Branching on symmetry in a 2-RDM bound: the valence electrons of the radical cation of hydrogen sulfide with its S–H2 and S–H3 bonds stretched to 1.55 Å

H₂S⁺, the radical cation of hydrogen sulfide (SMILES S), with its S–H2 and S–H3 bonds stretched from 1.36 to 1.55 Å. We keep 7 electrons in 6 atom-centred combinations of ROHF/cc-pVDZ orbitals of the doublet, and freeze the other 10. They are 1 = sp(S), 2 = sp(S→H2), 3 = s(H2), 4 = sp(S→H3), 5 = s(H3), 6 = p(S).

H = Σ h_pq E_pq + ½ Σ (pq|rs)(E_pq E_rs − δ_qr E_ps), where E_pq = a_p†a_q + b_p†b_q, and a and b annihilate up and down electrons. Our bounds are for this finite model, defined by these rounded integrals, with h_pq = h_qp, (pq|rs) = (qp|rs) = (rs|pq) and all others zero. Repulsion integrals under 3 were replaced by their mean field. All energies are in millihartree.
h11 = −3533, h22 = −3392, h33 = −2568, h44 = −3392, h55 = −2568, h66 = −3214, h12 = −207, h13 = −78, h14 = −207, h15 = −78, h23 = −258, h24 = −118, h25 = −36, h34 = −36, h35 = 10, h45 = −258
(11|11) = 594, (11|22) = 467, (11|33) = 271, (11|44) = 467, (11|55) = 271, (11|66) = 481, (22|22) = 585, (22|33) = 395, (22|44) = 481, (22|55) = 298, (22|66) = 466, (33|33) = 762, (33|44) = 298, (33|55) = 225, (33|66) = 297, (44|44) = 585, (44|55) = 395, (44|66) = 466, (55|55) = 762, (55|66) = 297, (66|66) = 500
(12|12) = 63, (13|13) = 5, (14|14) = 63, (15|15) = 5, (16|16) = 90, (23|23) = 14, (24|24) = 46, (26|26) = 41, (45|45) = 14, (46|46) = 41
(11|12) = −18, (11|13) = 15, (11|14) = −18, (11|15) = 15, (11|23) = −14, (11|24) = −27, (11|25) = 4, (11|34) = 4, (11|35) = −3, (11|45) = −14, (22|12) = 59, (22|14) = 5, (22|15) = 4, (22|23) = 22, (22|24) = 25, (22|35) = −4, (22|45) = −3, (33|12) = 50, (33|13) = −30, (33|14) = −8, (33|23) = 27, (33|24) = 22, (33|35) = −6, (44|12) = 5, (44|13) = 4, (44|14) = 59, (44|23) = −3, (44|24) = 25, (44|35) = −4, (44|45) = 22, (55|12) = −8, (55|14) = 50, (55|15) = −30, (55|24) = 22, (55|35) = −6, (55|45) = 27, (66|12) = 21, (66|13) = 3, (66|14) = 21, (66|15) = 3, (66|24) = 9, (66|35) = −3
(12|13) = −12, (12|14) = −26, (12|15) = 4, (12|23) = 14, (12|24) = 10, (12|34) = −3, (12|45) = −4, (13|14) = 4, (13|24) = −5, (14|15) = −12, (14|23) = −4, (14|24) = 10, (14|25) = −3, (14|45) = 14, (15|24) = −5, (16|26) = 26, (16|46) = 26, (23|24) = 6, (24|45) = 6, (26|46) = 11

We want a narrow window on the energy E of the lowest doublet. Does symmetry help more than further positivity conditions? The variational 2-RDM (two-electron reduced density matrix) lower bound, or bootstrap, is a semidefinite program. Its unknowns are the one- and two-body moments (expectation values), and it minimizes ⟨H⟩ under conditions that the true state meets. The moments that it finds, the minimizer, need not be those of any state. They can be taken real, and averaged over spin rotations and the changes of orbitals' signs that leave H unchanged. For an open shell, averaging over rotations makes the program smaller but the bound weaker. We start with the sum rules ⟨N⟩ = 7, ⟨E_pq N⟩ = 7⟨E_pq⟩ and ⟨S²⟩ = ¾, and with ⟨O†O⟩ ≥ 0 for every O that removes two electrons (the P condition), adds two (Q) or moves one (G). Our plan from the start is to branch on a symmetry. In the first step we compare that with some cheap conditions, and then we set a target for the gap. At each later step we try further conditions, going on to larger ones, up to a limit, if none gains much. We shortlist them by their results, and from that list keep the cheapest that meets the target, or else the cheapest that gains at least two thirds as much as the best.

For orbital 1, say, α1 = a1†a1, β1 = b1†b1, α1′ = 1 − α1, n1 = E11, m1 = 2 − n1, q1 = n1 − 1, S1 is its spin, and z1 and s1 project on zero and single occupation. A configuration lists the number of electrons in each orbital. The upper bound comes from a trial state, here the lowest doublet eigenvector, at −15163.449. Its main configurations, with their weights rounded down, are 211111 35.8%, 211201 18.4%, 220111 18.4%, 220201 8.2%, 202111 5.4%, 211021 5.4%. Numbers are computed in floating point unless they are called proved. Proved bounds are rounded outwards. Unproved energies and gains can be off by 1 in their last digit, as we round them so that they add up. Working uses the printed numbers, an expectation value given without working uses the unrounded moments, and a 0 may be a small number rounded.

Step 1. P, Q and G give −15169.667, which leaves a gap of 6.218. We show a few of the moments, rounded, in units of 10⁻⁴. We mostly pick ones that differ a lot from the trial state's, or that a test below depends on.
moment | meaning | trial state | minimizer
q6 | excess electrons in p(S) | 0 | 120
s6 | p(S) singly occupied | 10000 | 9878
S2·S6 | spin correlation of sp(S→H2) and p(S) | 395 | 622
S3·S6 | spin correlation of s(H2) and p(S) | −432 | −596
S4·S5 | spin correlation of sp(S→H3) and s(H3) | −4453 | −4514
S4·S6 | spin correlation of sp(S→H3) and p(S) | 395 | 622
S5·S6 | spin correlation of s(H3) and p(S) | −432 | −596
Against the trial state, the minimizer changes the terms of H that move no electrons by −3.22. Among the others, it saves most on moving an electron from sp(S) to sp(S→H2) (−0.79), then an electron from sp(S) to sp(S→H3) (−0.79), then a pair from sp(S) to sp(S→H2) (−0.75).

To find the numbered tests, we scan thousands of simple inequalities at the minimizer, and pick a few that it breaks, favouring short ones with a large estimated gain. For contrast, we sometimes add one that it meets.

(1) W = 5 S4·S5 − 3 S4·S6 vanishes unless sp(S→H3) has an unpaired electron. If only orbital 5 has one too, W ≥ −15/4, and if only 6 has, W ≥ −¾. If both have, W is ½ in the quartet and −4 or 3 in the doublets. So W ≥ −4 s4.
⟨4 s4 + 5 S4·S5 − 3 S4·S6⟩ = 4(6056) + 5(−4514) − 3(622) = −212, which is impossible. The trial state gives 601. Mixing in 212/813 ≈ 26% of the trial state would repair it, so alone it can close at most that much of the gap.

Erdahl's T1 condition is ⟨O†O + OO†⟩ ≥ 0 for any sum O of products of three annihilators. The three-body terms cancel. Braces limit O to some orbitals. We can ask that a few orbitals have a positive reduced density matrix, with only the electron numbers and spins that the other orbitals can complete. Its higher moments are new unknowns, shared with any other condition on those orbitals.
A condition's cost is its number of Lagrange multipliers: one for an equation or inequality, and r(r + 1)/2 for each spin block with r rows, which makes 2034 for P, Q and G. Its least eigenvalue is that of its matrix at the current minimizer, in the moments' units, with a row for each distinct product of operators. Its gain is the rise in the bound when we add it and solve again. A density matrix has a row for each allowed state. Higher moments are chosen to make the least eigenvalue as large as possible, even where kept conditions share them.
To search for good orbitals for a type of condition, we estimate the gains of many choices, solve with up to three of the most promising, and list the best. Other candidates may just take the orbitals of a numbered test. In all we solve with 7 conditions, and list 4.
condition | cost | least eigenvalue | gain
(1) alone | 1 | – | 0.080
T1 on {2,3,6} | 37 | −80 | 0.478
density matrix of {2,3,6} | 104 | −8.8 | 1.035
density matrix of {4,5,6} | 104 | −8.8 | 1.035

Now consider symmetry. Every term of H changes the number of electrons in {6} by an even amount, so an eigenstate can be taken to have a definite parity there, which is that of the number of singly occupied orbitals.
{6} is odd in the trial state, which requires −1 + s6 = 0. The minimizer has ⟨−1 + s6⟩ = −10000 + 9878 = −122, which shows that it mixes in the other parity.

We can add the density matrix of such a set with both parities, or branch: solve once with only its even states and once with only its odd ones, and take the lower of the two bounds.
orbitals | both parities | even | odd | gain
{6} | −15169.667 | −15061.902 | −15168.405 | 1.262
As planned, we branch on {6}, which gains more than the best of the conditions above, though we put a low cap on their cost. Adding all of T1 instead would gain 4.456 at a cost of 2695. The even branch is already above the trial state, so only the odd one needs more work, and its gap is 4.956. We set a target of 1. From now on, a density matrix keeps only the states that can occur in that branch.

Step 2.
moment | meaning | trial state | minimizer
S2·S3 | spin correlation of sp(S→H2) and s(H2) | −4453 | −4499
S2·S6 | spin correlation of sp(S→H2) and p(S) | 395 | 615
S4·S6 | spin correlation of sp(S→H3) and p(S) | 395 | 615
E21² | a pair from sp(S) to sp(S→H2) | −152 | −228
E41² | a pair from sp(S) to sp(S→H3) | −152 | −228

T2 is like T1, but for products of a creator followed by two annihilators. The negative eigenvalues of the whole T1 matrix, over spin orbitals, add up to −869 in those units, with most weight on products of the orbitals 236 (20%), 456 (20%), 256 (3%) and 346 (3%). Those of T2 add up to −4919, led by 2†26 (4%), 4†46 (4%), 6†23 (4%) and 6†45 (4%).

(2) This tests the spins and occupations of sp(S→H2), s(H2) and p(S) with the T2 operators u = b2†a2a3 and v = b6†a3a6, writing (u,v) for ⟨u†v + vu†⟩.
(u,u) = ⟨α2β2′α3 + α2′β2α3′⟩ = ⟨β2 − α2β2 + α2α3 − β2α3⟩ = 6035 − 3021 + 31 − 3030 = 15
(v,v) = ⟨α3α6β6′ + α3′α6′β6⟩ = ⟨β6 + α3α6 − α3β6 − α6β6⟩ = 5000 + 1787 − 2200 − 0 = 4587
(u,v) = ⟨a2†b6†b2a6⟩ = −410
For O = 12u + v, (O,O) = 144(15) + 4587 + 24(−410) = −3093, which is impossible. The trial state gives 3810.

(3) While p(S) holds one electron, the other orbitals have spin 0 or 1, to make ½ in all. Then S6·S = ½(S² + S6² − (S − S6)²) is ¾ or −¼. So S6·S ≤ ¾ s6.
⟨S6·S⟩ = ⟨¾ s6 + S1·S6 + S2·S6 + S3·S6 + S4·S6 + S5·S6⟩ = ¾(10000) + 6 + 615 + (−620) + 615 + (−620) = 7496
⟨¾ s6 − S6·S⟩ = ¾(10000) − 7496 = 4, so it holds. The trial state gives 78.

(4) W = 5 S2·S3 − 3 S2·S6 vanishes unless sp(S→H2) has an unpaired electron. If only orbital 3 has one too, W ≥ −15/4, and if only 6 has, W ≥ −¾. If both have, W is ½ in the quartet and −4 or 3 in the doublets. So W ≥ −4 s2.
⟨4 s2 + 5 S2·S3 − 3 S2·S6⟩ = 4(6029) + 5(−4499) − 3(615) = −224, which is impossible. The trial state gives 601. So alone it can close at most 224/825 ≈ 27% of the gap.

Three sets in braces give the orbitals for each of O's three factors. Doublet or quartet limits O to that spin.
We solve with 11 conditions, and list 9.
condition | cost | least eigenvalue | gain
(4) alone | 1 | – | 0.059
(3) for every choice of orbitals | 6 | – | 0.000
density matrix of {2,3,6} | 25 | −21 | 0.551
density matrix of {4,5,6} | 25 | −21 | 0.551
quartet T2 on {2,3,6} | 45 | −23 | 0.169
T2 on {2,6}†{3}{2,6} | 46 | −61 | 0.218
density matrix of {2,3,5} | 98 | −3.1 | 0.713
T1 on {6}{2,5}{1,3,4} | 99 | −73 | 1.180
(2) for every choice of orbitals | 120 | – | 0.257
We keep T1 on {6}{2,5}{1,3,4}, and the gap falls to 3.776.

Step 3.
moment | meaning | trial state | minimizer
S2·S6 | spin correlation of sp(S→H2) and p(S) | 395 | 452
S3·S6 | spin correlation of s(H2) and p(S) | −432 | −505
S5·S6 | spin correlation of s(H3) and p(S) | −432 | −500
E21² | a pair from sp(S) to sp(S→H2) | −152 | −245
E41² | a pair from sp(S) to sp(S→H3) | −152 | −242

The negative eigenvalues of T1 add up to −702, led by 236 (18%), 456 (18%), 235 (5%) and 345 (5%). Those of T2 add up to −3340, led by 6†23 (4%), 6†45 (4%), 4†46 (4%) and 2†26 (3%).

T2′ extends T2 by letting each of its two squares add its own single annihilators, on any of the same orbitals, to O.
We solve with 29 conditions, and list 12. From a long list like this one we also drop some at random, but never the best of all.
condition | cost | least eigenvalue | gain
quartet T2 on {1,2} | 3 | 8.4 | 0.000
density matrix of {1,2} | 15 | 1.2 | 0.000
T2′ on {1,2} | 81 | 7.8 | 0.000
density matrix of {2,3,5} | 98 | −1.6 | 0.369
T1 on {6}{2,4}{1,3,5} | 99 | −72 | 0.156
T1 on {1,2,4,5} | 220 | −15 | 0.289
density matrices of {1,2,3}, {1,4,5} and {1,5,6} | 221 | −2.7 | 0.327
T2 on {6}†{1,2,4,5}{1,3,4,5} | 331 | −81 | 0.476
T1 on {6}{1,2,4,5}{1,3,4,5} | 331 | −81 | 0.476
T2′ on {1,2,3}†{5}{3,4,5} | 346 | −18 | 0.088
T1 on {3,5}{1,2,3,4}{1,2,4,5} | 573 | −32 | 1.072
T1 on {1,2,3,4,5} | 875 | −33 | 1.621
We keep T1 on {1,2,3,4,5}, and the gap falls to 2.155.

Step 4.
moment | meaning | trial state | minimizer
m1 | holes in sp(S) | 64 | 95
z1 | sp(S) empty | 15 | 32
S1·S6 | spin correlation of sp(S) and p(S) | −4 | 11
E21 | an electron from sp(S) to sp(S→H2) | 138 | 151
E42 | an electron from sp(S→H2) to sp(S→H3) | 413 | 430
Against the trial state, the minimizer changes the terms of H that move no electrons by +0.84. Among the others, it saves most on moving an electron from sp(S) to sp(S→H2) (−0.58), then an electron from sp(S→H2) to sp(S→H3) (−0.49), then a pair from sp(S) to sp(S→H2) (−0.43).

The negative eigenvalues of T1 add up to −344, led by 456 (30%), 236 (30%), 346 (7%) and 256 (7%). Those of T2 add up to −1736, led by 6†45 (6%), 6†23 (6%), 4†46 (5%) and 5†56 (5%).

We solve with 24 conditions, and list 12.
condition | cost | least eigenvalue | gain
density matrices of {1,3,6}, {1,4,6} and {1,5,6} | 75 | −2.5 | 0.096
T2′ on {1,2} | 81 | 7.5 | 0.000
density matrix of {1,3,5,6} | 190 | −1.1 | 0.236
T1 on {6}{1,3,5}{1,2,4,5} | 255 | −74 | 0.480
quartet T2 on {1,2,3,5} | 300 | −1.7 | 0.007
density matrices of {1,2,4,6} and {1,3,5,6} | 380 | −1.1 | 0.242
T2′ on {1,5,6} | 606 | −9.7 | 0.055
T1 on {1,3,4,5,6} | 875 | −30 | 0.307
T2′ on {1,2,3,4,5}†{6}{1,3,4,5} | 1588 | −55 | 0.523
all of T1 | 2695 | −74 | 0.488
quartet T2 | 4095 | −31 | 0.895
T2′ on {1,2,3,4,5,6}†{2,3,4}{2,3,6} | 5322 | −45 | 0.519
We keep quartet T2, and the gap falls to 1.260.

Step 5.
moment | meaning | trial state | minimizer
m1 | holes in sp(S) | 64 | 81
S3·S6 | spin correlation of s(H2) and p(S) | −432 | −448
S5·S6 | spin correlation of s(H3) and p(S) | −432 | −448
E21 | an electron from sp(S) to sp(S→H2) | 138 | 135
E41 | an electron from sp(S) to sp(S→H3) | 138 | 135

The negative eigenvalues of T2 add up to −256, led by 1†16 (4%), 3†36 (4%), 5†56 (4%) and 6†23 (3%).

We solve with 6 conditions, and list 3.
condition | cost | least eigenvalue | gain
density matrix of {2,3,4,5} | 626 | −0.23 | 0.389
T2′ on {1,2,3,4,5}†{6}{1,3,4,5} | 1588 | −13 | 0.033
T2′ on {2,3,4,5} | 2928 | −3.5 | 0.051
The last addition has cut the gain of T2′ on {1,2,3,4,5}†{6}{1,3,4,5} from 0.523 to 0.033. We keep the density matrix of {2,3,4,5}, and the gap falls to 0.871.

That meets the target. Without branching, the same additions and the density matrix of {6} with both parities would leave 1.272. For comparison, the odd branch would leave 1.667 with all of T1 at a cost of 2695, or 0.062 with all of T2′ at a cost of 30201.

For the member of the multiplet with Sz = S, which S₊ annihilates, instead of the average over rotations, P, Q and G alone would cost 5772 and leave an energy gap of 2.112.

For the conditions that we kept, the Lagrange multipliers write H as a constant plus terms with nonnegative expectation values (a sum-of-squares certificate, too long to print). Rounding them and the trial state, checking in exact arithmetic and rounding the result outwards proves that the even branch is at least −15061.902, and that −15164.321 ≤ E ≤ −15163.448.
Evaluating the certificate in the trial state shows where the remaining gap is, rounded so as to add up: 0.147 in Q, 0.290 in G, 0.225 in T1 on {1,2,3,4,5}, 0.125 in quartet T2 and 0.084 in the density matrix of {2,3,4,5}. The other conditions have under 0.001 each.